Testing 14 moments of five fermion modes

The c are fermion operators, and n = c†c. Does any state have these means?
  (a) ⟨n₁⟩ = 0.6, ⟨n₂⟩ = 0.6, ⟨n₅⟩ = 0.8, ⟨n₁n₂⟩ = 0, ⟨n₁n₄⟩ = 0.6, ⟨n₁n₅⟩ = 0, ⟨n₂n₄⟩ = 0, ⟨n₂n₅⟩ = 0.3, ⟨c†₁c₂⟩ = −0.4, ⟨n₁c†₄c₅⟩ = 0, ⟨n₂c†₄c₅⟩ = −0.3, ⟨n₄c†₁c₂⟩ = −0.2, ⟨c†₁c†₅c₃c₂⟩ = 0.4, ⟨c†₁c†₅c₄c₂⟩ = 0.3
  (b) ⟨n₁⟩ = 0.6, ⟨n₂⟩ = 1, ⟨n₅⟩ = 0.6, ⟨n₁n₂⟩ = 0.5, ⟨n₁n₄⟩ = 0.1, ⟨n₁n₅⟩ = 0.1, ⟨n₂n₄⟩ = 0.1, ⟨n₂n₅⟩ = 0.4, ⟨c†₁c₂⟩ = 0, ⟨n₁c†₄c₅⟩ = −0.1, ⟨n₂c†₄c₅⟩ = −0.3, ⟨n₄c†₁c₂⟩ = −0.2, ⟨c†₁c†₅c₃c₂⟩ = 0, ⟨c†₁c†₅c₄c₂⟩ = 0.2
  (c) ⟨n₁⟩ = 0.56, ⟨n₂⟩ = 0.64, ⟨n₅⟩ = 0.24, ⟨n₁n₂⟩ = 0.46, ⟨n₁n₄⟩ = 0.36, ⟨n₁n₅⟩ = 0.04, ⟨n₂n₄⟩ = 0, ⟨n₂n₅⟩ = 0.14, ⟨c†₁c₂⟩ = 0.34, ⟨n₁c†₄c₅⟩ = 0.32, ⟨n₂c†₄c₅⟩ = 0.3, ⟨n₄c†₁c₂⟩ = −0.2, ⟨c†₁c†₅c₃c₂⟩ = −0.06, ⟨c†₁c†₅c₄c₂⟩ = 0.1
  (d) ⟨n₁⟩ = 0.95, ⟨n₂⟩ = 0.6, ⟨n₅⟩ = 0.35, ⟨n₁n₂⟩ = 0.45, ⟨n₁n₄⟩ = 0, ⟨n₁n₅⟩ = 0.2, ⟨n₂n₄⟩ = 0.1, ⟨n₂n₅⟩ = 0.1, ⟨c†₁c₂⟩ = −0.1, ⟨n₁c†₄c₅⟩ = 0.1, ⟨n₂c†₄c₅⟩ = 0, ⟨n₄c†₁c₂⟩ = −0.2, ⟨c†₁c†₅c₃c₂⟩ = −0.2, ⟨c†₁c†₅c₄c₂⟩ = 0

(a) For A = x₁·n₁c₄ + x₂·c†₂c₄c₁ + x₃·c†₂c₅c₁ + x₄·n₅c₃ with real x, every state has ⟨A†A + AA†⟩ = xᵀMx ≥ 0 (the T2 condition). Here Mᵢⱼ is the real part of ⟨Oᵢ†Oⱼ + OⱼOᵢ†⟩, for the operators O in A. The given means are real, so the adjoint of each operator has the same mean:
  M₁₁ = ⟨n₁⟩; M₁₂ = −⟨c†₁c₂⟩ + ⟨n₄c†₁c₂⟩; M₁₃ = ⟨c†₁c†₅c₄c₂⟩; M₁₄ = 0
  M₂₂ = ⟨n₂⟩ − ⟨n₁n₂⟩ + ⟨n₁n₄⟩ − ⟨n₂n₄⟩; M₂₃ = ⟨n₁c†₄c₅⟩ − ⟨n₂c†₄c₅⟩; M₂₄ = 0
  M₃₃ = ⟨n₂⟩ − ⟨n₁n₂⟩ + ⟨n₁n₅⟩ − ⟨n₂n₅⟩; M₃₄ = ⟨c†₁c†₅c₃c₂⟩
  M₄₄ = ⟨n₅⟩
With the given numbers, M = [[0.6, 0.2, 0.3, 0], [0.2, 1.2, 0.3, 0], [0.3, 0.3, 0.3, 0.4], [0, 0, 0.4, 0.8]]. No principal 2 × 2 minor is negative. Completing squares,
  10xᵀMx = 2(x₃ + 2x₄)² + (3x₁ + 3x₂ + x₃)² + (1/3)(−7x₁ + 3x₂)² − (58/3)x₁².

The squared forms are independent, so a negative coefficient makes xᵀMx negative for some x, and no state has these means. For example, A = n₁c₄ + n₅c₃ − 2c†₂c₅c₁ demands ⟨n₁⟩ + 4⟨n₂⟩ + ⟨n₅⟩ − 4⟨n₁n₂⟩ + 4⟨n₁n₅⟩ − 4⟨n₂n₅⟩ − 4⟨c†₁c†₅c₃c₂⟩ − 4⟨c†₁c†₅c₄c₂⟩ ≥ 0, but 0.6 + 4·0.6 + 0.8 − 4·0.3 − 4·0.4 − 4·0.3 = −0.2.

(b) With the given numbers, M = [[0.6, −0.2, 0.2, 0], [−0.2, 0.5, 0.2, 0], [0.2, 0.2, 0.2, 0], [0, 0, 0, 0.6]]. Completing squares,
  10xᵀMx = 6x₄² + 2(x₁ + x₂ + x₃)² + 4(x₁ − x₂)² − x₂².

No state has these means: A = n₁c₄ + c†₂c₄c₁ − 2c†₂c₅c₁ demands ⟨n₁⟩ + 5⟨n₂⟩ − 2⟨c†₁c₂⟩ − 5⟨n₁n₂⟩ + ⟨n₁n₄⟩ + 4⟨n₁n₅⟩ − ⟨n₂n₄⟩ − 4⟨n₂n₅⟩ − 4⟨n₁c†₄c₅⟩ + 4⟨n₂c†₄c₅⟩ + 2⟨n₄c†₁c₂⟩ − 4⟨c†₁c†₅c₄c₂⟩ ≥ 0, but 0.6 + 5 − 5·0.5 + 0.1 + 4·0.1 − 0.1 − 4·0.4 − 4·(−0.1) + 4·(−0.3) + 2·(−0.2) − 4·0.2 = −0.1.

(c) With the given numbers, M = [[0.56, −0.54, 0.1, 0], [−0.54, 0.54, 0.02, 0], [0.1, 0.02, 0.08, −0.06], [0, 0, −0.06, 0.24]]. Completing squares,
  50xᵀMx = (3/4)(−x₃ + 4x₄)² + (1/52)(20x₁ + 4x₂ + 13x₃)² + (1/3432)(264x₁ − 371x₂)² − (3541/264)x₂².

No state has these means: A = n₁c₄ + c†₂c₄c₁ − c†₂c₅c₁ demands ⟨n₁⟩ + 2⟨n₂⟩ − 2⟨c†₁c₂⟩ − 2⟨n₁n₂⟩ + ⟨n₁n₄⟩ + ⟨n₁n₅⟩ − ⟨n₂n₄⟩ − ⟨n₂n₅⟩ − 2⟨n₁c†₄c₅⟩ + 2⟨n₂c†₄c₅⟩ + 2⟨n₄c†₁c₂⟩ − 2⟨c†₁c†₅c₄c₂⟩ ≥ 0, but 0.56 + 2·0.64 − 2·0.34 − 2·0.46 + 0.36 + 0.04 − 0.14 − 2·0.32 + 2·0.3 + 2·(−0.2) − 2·0.1 = −0.14.

(d) With the given numbers, M = [[0.95, −0.1, 0, 0], [−0.1, 0.05, 0.1, 0], [0, 0.1, 0.25, −0.2], [0, 0, −0.2, 0.35]]. Completing squares,
  20xᵀMx = (1/7)(−4x₃ + 7x₄)² + (1/19)(19x₁ − 2x₂)² + (1/285)(15x₂ + 38x₃)² − (247/105)x₃².

No state has these means: A = −n₅c₃ + 2c†₂c₄c₁ − 2c†₂c₅c₁ demands 8⟨n₂⟩ + ⟨n₅⟩ − 8⟨n₁n₂⟩ + 4⟨n₁n₄⟩ + 4⟨n₁n₅⟩ − 4⟨n₂n₄⟩ − 4⟨n₂n₅⟩ − 8⟨n₁c†₄c₅⟩ + 8⟨n₂c†₄c₅⟩ + 4⟨c†₁c†₅c₃c₂⟩ ≥ 0, but 8·0.6 + 0.35 − 8·0.45 + 4·0.2 − 4·0.1 − 4·0.1 − 8·0.1 + 4·(−0.2) = −0.05.